A stack of three layers of electrons and holes

Fermions with the Coulomb interaction fill parallel planes, each with density 1/(πr_s²) and a neutralizing background in that plane, with no tunnelling. In Hartree units, we bound the ground-state energy per particle, ε, for d = 2, 4 and 8.

Layer | Height z | Charge | r_s | Flavours | Principal masses
1 | 0 | −1 | 5 | 1 | 1, 9
2 | d | 1 | 6 | 2 | 1, 2
3 | 2d | 1 | 6 | 2 | 2

Bounds on ε are rounded outwards (lower ones down, upper ones up). Gaps and the trial's gain come from the printed numbers.

A layer with ν flavours has kinetic energy at least t = 1/(ν m r_s²), and its Fermi sea has the exchange energy −8/(3π√ν r_s), with m the masses' geometric mean and exchange reduced by the ellipse. From above, each layer is independently a sea, a polarized sea or a crystal (a polarized determinant of Gaussians on a triangular lattice). Let x be its share of the particles.

Layer | Share x | t | Exchange | Best state | Kinetic | Potential
1 | 36/86 | 0.01333 | −0.158 | crystal | 0.0319 | −0.1887
2 | 25/86 | 0.00982 | −0.0993 | crystal | 0.0299 | −0.1572
3 | 25/86 | 0.00694 | −0.100 | crystal | 0.0240 | −0.1624
So Σxt = 0.0105 and ε ≤ −0.142.

From below (Onsager, Lieb–Narnhofer), smear each charge of layer i, and its background, over a ball of radius Rᵢ, and let zᵢⱼ be the layers' distances. By Newton's theorem that can only lower repulsion, and leaves attraction alone if Rᵢ + Rⱼ ≤ zᵢⱼ. The smeared energy is positive, once the self-energies 3x/(5R) are added. A sheet's potential is −2πn|z|, so unsmearing the backgrounds costs xᵢ⟨|zᵢⱼ + h − h′| − zᵢⱼ⟩/r_s,j² for each ordered pair of layers, h and h′ being heights in their balls. Within a layer that's 18xR/(35r_s²). For hollow shells 3/5 and 18/35 become 1/2 and 2/3.

d = 2 | 1 | 2 | 3
R | 1.07 | 0.93 | 2.93
R/r_s | 0.21 | 0.16 | 0.49
self-energy | 0.2347 | 0.1875 | 0.0595
own background | 0.0092 | 0.0039 | 0.0122
Opposite charges about touch for 1–2 (1.07 + 0.93 ≤ 2) and 1–3 (1.07 + 2.93 ≤ 4). The overlap 2–3 (0.93 + 2.93 > 2) costs 0.0011. So ε ≥ 0.0105 − 0.4817 − 0.0253 − 0.0011, which certifies −0.498.

d = 4 | 1 | 2 | 3
R | 2.15 | 1.85 | 5.53
R/r_s | 0.43 | 0.31 | 0.92
self-energy | 0.1168 | 0.0943 | 0.0315
own background | 0.0185 | 0.0077 | 0.0230
Opposite charges about touch for 1–2 (2.15 + 1.85 ≤ 4). The overlap 2–3 (1.85 + 5.53 > 4) costs 0.0016. So ε ≥ 0.0105 − 0.2426 − 0.0492 − 0.0016, which certifies −0.283.

d = 8 | 1 | 2 | 3
R | 4 | 4 | 6.4
R/r_s | 0.80 | 0.67 | 1.1
self-energy | 0.0628 | 0.0436 | 0.0273
own background | 0.0344 | 0.0166 | 0.0266
Opposite charges about touch for 1–2 (4 + 4 ≤ 8). The overlap 2–3 costs less than 0.0001. So ε ≥ 0.0105 − 0.1337 − 0.0776 − 0.0001, which certifies −0.201.

ε ≥ | d = 2 | d = 4 | d = 8
equal shells | −0.512 (R = 1) | −0.284 (R = 2) | −0.203 (R = 4)
unequal shells | −0.427 | −0.259 | −0.201
unequal balls | −0.498 | −0.283 | −0.201
best gap/0.153, the trial's gain over Σxt | 186% | 76% | 39%